Ground-state energy in 3 dimensions of jellium with the Riesz repulsion 1/r²

Identical classical particles lie in 3 dimensions at mean density 1, with the pair energy v(r) = 1/r². A uniform neutralizing background removes the k = 0 Fourier component. Bound e₀, the infimum of the energy per particle e over all periodic configurations, with any cell and any number of particles in it.

Bounds are rounded outwards (lower ones down, upper ones up). Gaps come from the printed bounds, and shares of the slack are rounded so that they add up.

The potential is a mixture of Gaussians, v = ∫ exp(−τr²) dμ with dμ = dτ. Each is positive and has a positive transform, so it contributes at least the larger of 0 and [(π/τ)^(3/2) − 1]/2, before the background is subtracted. So split v at τ = π into the narrow part s = exp(−πr²)/r² and the wide part w, with ŵ(k) = ∫₀^π (π/τ)^(3/2) exp(−π²k²/τ) dμ. Poisson summation gives
e = b + ½ Σ n s(r) + ½ Σ m ŵ(k),
where n is the mean number of partners at distance r, m ≥ 0 is the Bragg intensity at |k| > 0 (1 for each reciprocal vector of a lattice), and transforms use exp(−2πik·x). Both sums are nonnegative, as in Onsager's argument, so e₀ ≥ b = [−ŝ(0) − w(0)]/2 ≈ (−6.28319 − 3.14159)/2, which rounds down to −4.71239.

Crystals, with both sums taken over all shells and their tails bounded:
crystal | first two r (n) | ½ Σ n s | first two k (m) | ½ Σ m ŵ | e, at most
fcc | 1.122 (12), 1.587 (6) | 0.0914 | 1.091 (8), 1.26 (6) | 0.0838 | −4.5371
ideal hcp | 1.122 (12), 1.587 (6) | 0.0914 | 1.029 (1.5), 1.091 (2) | 0.0839 | −4.5370
bcc | 1.091 (8), 1.26 (6) | 0.09278 | 1.122 (12), 1.587 (6) | 0.08270 | −4.5369
A15 | 1 (1.5), 1.118 (6) | 0.09776 | 1 (1.5), 1.118 (6) | 0.08803 | −4.5266
simple cubic | 1 (6), 1.414 (12) | 0.13535 | 1 (6), 1.414 (12) | 0.12022 | −4.4568
diamond | 0.866 (4), 1.414 (12) | 0.2587 | 0.866 (4), 1.414 (12) | 0.2229 | −4.2307

The sums can't both be small. For any radial Schwartz function g, Σ n g(r) − Σ m ĝ(k) = ĝ(0) − g(0), so g ≤ s and ĝ ≥ −ŵ give Cohn and Kumar's bound e₀ ≥ b + [ĝ(0) − g(0)]/2. One shell, the same in r and k, satisfies this identity for every cubic in x = πr² times e⁻ˣ if 8x² − 42x + 35 = 0 and n = m = eˣ/((4/3)x − 1). The larger root is x = 4.211, so r = 1.1578 and n = 14.61. A cubic can thus gain at most (14.61/2)(0.01106 + 0.01006), which rounds up to 0.155. With x = πr² and y = πk², the transform takes x, x², x³ times e⁻ˣ to 1.5 − y, 3.75 − 5y + y², 13.125 − 26.25y + 10.5y² − y³ times e⁻ʸ. So
g = (−0.1029 + 0.09496x + 0.1369x² − 0.02653x³) e⁻ˣ has
ĝ = (0.20470875 − 0.0830475y − 0.141665y² + 0.02653y³) e⁻ʸ.
Interval arithmetic proves both inequalities for this pair, which gains 0.153804375: e₀ ≥ −4.559.

Optimized polynomials, verified in the same way. Gaps are relative to the correlation energy, 4.537, by which the upper bound undercuts the 0 of uncorrelated particles. The shells (uncertified) are the first with a weight over 0.001 in the relaxed optimum, the cheapest n, m ≥ 0 that obey Poisson's formula to that degree. No configuration need have them.
degree | r (n) | k (m) | lower bound | gap | seconds
3 | 1.158 (14.6) | 1.158 (14.6) | −4.5581 | 0.46% | 0.07
7 | 1.144 (13.5), 1.918 (33.5) | 1.144 (13.5), 1.918 (33.5) | −4.5503 | 0.29% | 0.07
11 | 1.142 (13.4), 1.886 (27.8) | 1.142 (13.4), 1.886 (27.8) | −4.5496 | 0.28% | 0.1
19 | 1.142 (13.4), 1.871 (25) | 1.142 (13.4), 1.871 (25) | −4.5494 | 0.27% | 0.2
31 | 1.142 (13.4), 1.871 (24.9) | 1.142 (13.4), 1.871 (24.9) | −4.5494 | 0.27% | 0.2
So −4.5494 ≤ e₀ ≤ −4.5371.

On the fcc crystal, the slack n (s − g)/2 or m (ŵ + ĝ)/2 of the last g is shared as 5.1% at r = 1.122, 25.3% at r = 1.587, 1.0% at r = 1.944, 26.2% at k = 1.091, 37.9% at k = 1.26, 2.5% at k = 1.782 and 2.0% farther out.

With the g of degree 31, Σ n (s − g) is at most twice the gap of 0.0123 in any configuration at least as good as the best crystal here. For r ≤ 0.9, s − g ≥ 0.046, so a particle averages at most 0.54 partners there, where an ideal gas has 3.1.